Two electrons in a quartic double well, in one dimension

Two electrons (ħ = m = 1) move in the continuum on the whole line, in the potential v(x) = 0.25x⁴ − 2x² + 0.5x. They have the softened Coulomb repulsion w(r) = 2/√(r² + 0.0625). E is the lowest singlet, and E′ the lowest triplet.

Bounds, including those on v, orbital energies and Onsager's cost, are rounded outwards (lower ones down, upper ones up). Tabulated gaps come from the printed numbers.

Cutting the line at ±5 with Neumann conditions can only lower E, and v ≥ 103.750 outside. With one or two electrons out there, their repulsion dropped and the rest bounded as below, the energy is at least −3.599 + 103.750 = 100.151 or 2 × 103.750 = 207.500. So a lower bound for |x| < 5 holds on the whole line, up to 100.151.

Inside the cuts, orbitals 1 to 4 have energies of at least −3.599, −1.760, −1.081, 0.207. Dropping w gives E ≥ −2 × 3.599 = −7.198.

Onsager: w is positive definite, so the two electrons with countercharges 0.7 and 0.3 at −2 and 1.75 have energy ≥ 0, self-terms included. In place of their repulsion, v gains 0.7w(|x + 2|) + 0.3w(|x − 1.75|), at a cost of ½(2 + 0.7² + 0.3²)w(0) + 0.21w(3.75) ≤ 10.432. The new levels inside the cuts give E ≥ −2 × 0.205 − 10.432 = −10.842, worse than dropping w.

A preliminary trial state gives E ≤ −4.79. Bazley's inequality w ≥ P[P(w + c)⁻¹P]⁻¹P − c holds for any projection P and shift c > 0. If P keeps the orbital products with energy under the cutoff −4.79 + c, all others stay at or above −4.79, and a finite matrix gives the bound. For the orbitals (1,1) alone, ⟨w⟩ ≈ 4.475 would become 1/0.21378 − 1 ≈ 3.678 at c = 1. The cutoff −3.79 keeps (1,1), (1,2) and (1,3), where 1/(w + 1) ≈ [[0.214, −0.003, 0.021], [−0.003, 0.642, 0.020], [0.021, 0.020, 0.246]]. From unrounded entries and orbital energies, H becomes [[−3.480, 0.035, −0.401], [0.035, −4.796, −0.132], [−0.401, −0.132, −1.565]], which gives −4.802. The final trial state's main configurations in the first eight orbitals have these uncertified weights.
orbitals | energy | in that matrix's lowest state | in the final trial state
(1,2) | −3.599 − 1.760 = −5.359 | 0.9983 | 0.9960
(1,3) | −3.599 − 1.081 = −4.680 | 0.0015 | 0.0015
(1,4) | −3.599 + 0.207 = −3.392 | left out | 0.0013
(2,3) | −1.760 − 1.081 = −2.841 | left out | 0.0008
all others | – | 0.0002 | 0.0004

Rayleigh–Ritz with walls at ±5 gives upper bounds, and gaps are relative to w's effect, 2.40.
c | cutoff | Neumann states | lower | upper | gap | time
1 | −3.79 | 3 | −4.8016 | −4.7935 | 0.34% | 50 ms
3 | −1.79 | 8 | −4.79933 | −4.79921 | 0.0050% | 50 ms
10 | 5.21 | 30 | −4.7993095 | −4.7993002 | 0.00039% | 50 ms
So −4.7993095 ≤ E ≤ −4.7993002. Even without w, the enclosures of the orbital energies would leave a gap of 8.3×10⁻⁶. The trial state has ⟨w⟩ ≈ 0.553 and largest natural occupations 1.015, 0.985, under 0.001, under 0.001.

The same method encloses the other state.
state | bound without w (inside the cuts) | main orbitals and weight | lower | upper | minus E
lowest triplet | −5.359 | (1,2), over 99% | −4.799257 | −4.799245 | [0.0000432, 0.0000645]

Other repulsions give:
w | E | E′ − E (≥ 0 by Lieb–Mattis)
0.2/√(r² + 0.0625) | [−6.75581, −6.75569] | [1.45413, 1.45427]
0.5/√(r² + 0.0625) | [−6.11781, −6.11725] | [0.90017, 0.90075]
1/√(r² + 0.0625) | [−5.1287, −5.1273] | [0.05026, 0.05168]
3/√(r² + 0.0625) | [−4.52407, −4.52405] | [0, 0.00003]